Enclosing the natural occupation numbers of BeF₂

BeF₂ is linear, in the order F–Be–F along z. It has F–Be = 1.39 Å. Ĥ is the Coulomb Hamiltonian of 12 electrons (10 more are frozen) in 9 orbitals: 3σu² 4σg² 1πu⁴ 1πg⁴ of Hartree–Fock (RHF) in cc-pVDZ, and the span of their 3 most occupied MP2 natural virtuals. Its rounded integrals define a finite-basis problem, not the continuum one. Energies are in mEh, with totals counted from E(RHF) = −213.679 Eh. The Fock levels are 3σu −696 (97% on F), 4σg −687 (95% on F), 1πu −653 (91% on F), 1πg −630 (100% on F), 2πu 836 and 5σg 975. Percentages are uncertified weights of orbitals on sets of like atoms and, below, of vectors in excitations i → a of the RHF determinant (only the largest are listed).

ψ is the lowest of 362 ¹Ag states (in D₂h), and n₁ ≥ … ≥ n₉ are the eigenvalues of its spin-summed one-electron density matrix. Given sharp floors L under its energy and β under the next level, bound them from the energies E and occupations of trial states φ: configuration interaction truncated by excitation rank. Bounds are rounded outwards. Widths are taken from the printed bounds; other table entries, intermediate steps and diagnostics use unrounded values.

As an exception, sums of occupations come from their rounded bounds. The margin (±) from Weyl's inequality is rounded up.

The second ¹Ag level (96% 1πu → 2πu), rounded down, is β = 1028. A verified Cholesky factorization of Ĥ − β plus a rank-one term proves that only ψ lies below it (this step needs the whole matrix, and is not timed below). A converged Temple bound gives L ≈ −56.207. By Eckart, the angle between φ and ψ has sin²θ ≤ (E − L)/(β − L). Half of any orbital's occupation is a probability, sin²α, and no measurement separates two states by more than their angle, so α moves by at most θ. By min–max this holds for each n_k.

CISD lies 2.3430 above L, so θ ≤ arcsin √(2.3430/1084.207) ≈ 0.04651. Its n₇ = 0.0116 has α = 0.0763, so ψ's lies between 2 sin²(0.0763 − θ) and 2 sin²(0.0763 + θ), in [0.001, 0.030]. Its n₆ = 1.99363 has α = 1.5143, so ψ's lies between 2 sin²(1.5143 − θ) and 2 sin²(1.5143 + θ), in [1.978, 2]. Weyl's inequality with the trace distance gives only n₇ = 0.0116 ± 0.0930, which does not even prove it positive. The last column divides by the uncertified true n₇ = 0.0132.
φ | dimension | ms to find φ | E − L | θ ≤ | true θ (uncertified) | n₆ of φ | of ψ | n₇ of φ | of ψ | width/n₇
RHF | 1 | <0.1 | 56.2 | 0.230 | 0.14 | 2 | [1.896, 2] | 0 | [0, 0.104] | 7.9
CISD | 34 | 0.6 | 2.34 | 0.0466 | 0.022 | 1.9936 | [1.978, 2] | 0.0116 | [0.001, 0.030] | 2.2
CISDT | 108 | 2 | 0.512 | 0.0218 | 0.0097 | 1.9929 | [1.986, 1.998] | 0.0128 | [0.006, 0.021] | 1.1
CISDTQ | 249 | 6 | 0.0272 | 0.00502 | 0.0018 | 1.9927 | [1.9914, 1.9939] | 0.0131 | [0.0115, 0.0149] | 0.26
CISDTQ5 | 330 | 9 | 0.000791 | 0.000855 | 0.00032 | 1.9927 | [1.99251, 1.99293] | 0.0132 | [0.01288, 0.01344] | 0.042

With CISDTQ5's θ ≤ 0.000855:
occupation | φ's natural orbital | in φ | α | in ψ
n₁ | 100% 4σg | 1.99454 | 1.51855 | [1.99436, 1.99473]
n₂, n₃ | 100% 1πu | 1.99416 | 1.51672 | [1.99397, 1.99435]
n₄ | 100% 3σu | 1.99408 | 1.51638 | [1.99389, 1.99427]
n₅, n₆ | 100% 1πg | 1.99272 | 1.51043 | [1.99251, 1.99293]
n₇, n₈ | 100% 2πu | 0.01316 | 0.08121 | [0.01288, 0.01344]
n₉ | 100% 5σg | 0.01130 | 0.07523 | [0.01104, 0.01156]

The weak occupations, from n₇ on, add up to [0.0368, 0.0385], while 12 less the others gives [0.0364, 0.0388]. Provably none lies between 0.02 and 1.98, a common rule for choosing active orbitals. Lowering L by 0.1 would widen n₇ to [0.0102, 0.0165], by 1 to [0.005, 0.025] and by 10 to [0, 0.062].

Varying F–Be, with new orbitals, CISDTQ5 gives:
F–Be | E − L | β − L | θ ≤ | n₆ of φ | of ψ | n₇ of φ | of ψ
1.20 Å | 0.000695 | 1108 | 0.000793 | 1.9922 (1πg) | [1.99197, 1.99237] | 0.0136 (2πu) | [0.01338, 0.01391]
1.39 Å | 0.000791 | 1084 | 0.000855 | 1.9927 (1πg) | [1.99251, 1.99293] | 0.0132 (2πu) | [0.01288, 0.01344]
1.60 Å | 0.000892 | 1035 | 0.000929 | 1.9926 (3σu) | [1.99237, 1.99283] | 0.0142 (5σg) | [0.01388, 0.01451]